The ground-state spin of Mn₁₅ as a triangle between two hexagons

All 15 sites are Mn²⁺ (s = 5/2). H = Σ J Sᵢ·Sⱼ over 24 bonds (model values, cm⁻¹):
J = 6 on 1–3, 1–5, 1–6, 2–3, 3–5, 4–5, 7–9, 7–11, 7–12, 8–9, 9–11, 10–11
J = 4 on 1–2, 2–13, 3–4, 4–14, 5–6, 6–15, 7–8, 8–13, 9–10, 10–14, 11–12, 12–15
Without diagonalizing, which total spin from 1/2 to 75/2 has the least energy E(S)? M is the total Sᶻ.

Bounds are rounded outwards (lower ones down, upper ones up). Differences and the percentage come from the printed bounds.

Lieb–Mattis fails on the loop 1–2–3–1, with its 3 antiferromagnetic bonds. A best collinear state turns 3, 4, 6, 9, 10, 12, 13 down and frustrates 1–2, 1–5, 3–4, 7–8, 7–11, 9–10, for an energy −750 + 2×175 = −400 and |M| = 5/2. A matrix-product state certifies E(1/2) ≤ −536.62. Any sector with a lower bound above that is out.

Split H − 24M into solvable pieces, whose minima add up to a lower bound. S(A) sums the spins on the sites A, and a ⊗ b → c gives the sizes of two spins and of their sum. M′ is a piece's own M:
  2 S₁·S₆ − 3M′ is least at 5/2 ⊗ 5/2 → 1: 2×(−7.75) − 3×1 = −18.5; likewise S₂·S₃, S₄·S₅, S₇·S₁₂, S₈·S₉ and S₁₀·S₁₁
  4 S₂·S₁₃ − 12M′ is least at 5/2 ⊗ 5/2 → 2: 4×(−5.75) − 12×2 = −47; likewise S₄·S₁₄, S₆·S₁₅, S₈·S₁₃, S₁₀·S₁₄ and S₁₂·S₁₅
  2 S(1,2,3)² − 9M′ is least at spin 3/2: 2×3.75 − 9×(3/2) = −6; likewise S(1,5,6)², S(3,4,5)², S(7,8,9)², S(7,11,12)² and S(9,10,11)²
  S(1,3,5)² − 3M′ is least at spin 1/2: 0.75 − 3×(1/2) = −0.75; likewise S(7,9,11)²
Bonds in several pieces get their full J: 4 + 2 = 6 on 1–3, 1–6 (and bonds equivalent by symmetry). The pieces' fields total 2×9 + 2×3 = 24 on 1, 3, 5, 7, 9, 11; 12 + 9 + 3 = 24 on 2, 4, 6, 8, 10, 12; 2×12 = 24 on 13, 14, 15. Subtract the squares' s(s+1) terms, 367.5. The sum is −6×18.5 − 6×47 − 6×6 − 2×0.75 − 367.5 = −798, so at M = S, E(S) ≥ −798 + 24S. That reaches −536.62 at S ≈ 10.89, and excludes S ≥ 23/2.

A moment bound minimizes ⟨H⟩ requiring only ⟨O†O⟩ ≥ 0 for spin polynomials O of a given degree (at degree 3, scalars and vectors on connected sites), and that S² acts as S(S+1) in the moments used. Optimality adds two facts about a sector's lowest state: ⟨[H, Sᵢ·Sⱼ×Sₖ]⟩ = 0, and ⟨[O, [H, O]]⟩ ≥ 0 for O = Σ c Sᵢ·Sⱼ. Certified bounds on E(S) (costs are for S = 1/2), with a dash where one wasn't run:
S | multiplets | degree 1 (19 moments, <0.1 s) ≥ | degree 2 (962, 3 s) ≥ | + optimality (962, 6 s) ≥ | + degree 3 (3244, 22 s) ≥ | trial ≤
1/2 | 6.1×10⁸ | −644.74 | −544.90 | −543.45 | −539.29 | −536.62
3/2 | 1.2×10⁹ | −642.48 | −542.65 | −541.16 | −537.08 | −533.38
5/2 | 1.7×10⁹ | −638.70 | −538.78 | −537.24 | −533.17 | –
7/2 | 2.1×10⁹ | −633.41 | −533.31 | – | – | –
9/2 | 2.3×10⁹ | −626.60 | −526.23 | – | – | –
11/2 | 2.5×10⁹ | −618.28 | −517.52 | – | – | –
13/2 | 2.5×10⁹ | −608.42 | −507.17 | – | – | –
15/2 | 2.5×10⁹ | −597.04 | −495.19 | – | – | –
17/2 | 2.3×10⁹ | −584.13 | −481.58 | – | – | –
19/2 | 2.1×10⁹ | −569.68 | −466.31 | – | – | –
21/2 | 1.8×10⁹ | −553.68 | −449.40 | – | – | –
The spins not listed are already excluded.

Degree 1 removes none; degree 2 removes S = 7/2 to 21/2; optimality removes none; degree 3 removes S = 5/2. E(1/2) is enclosed to 2.67 cm⁻¹ (0.50% of 536.62). The bounds don't decide between S = 1/2 and 3/2. The trial energy for S = 3/2 is 3.24 cm⁻¹ above that for 1/2, and E(3/2) is enclosed to 3.7. The collinear 5/2 is ruled out.

Uncertified, symmetrized ⟨Sᵢ·Sⱼ⟩ at S = 1/2 in the last relaxation (trial state in brackets), for one bond of each symmetry class: −1.22 (−1.13) on 1–2, −3.51 (−3.53) on 1–3, −5.88 (−5.87) on 1–6, −7.17 (−7.13) on 2–13.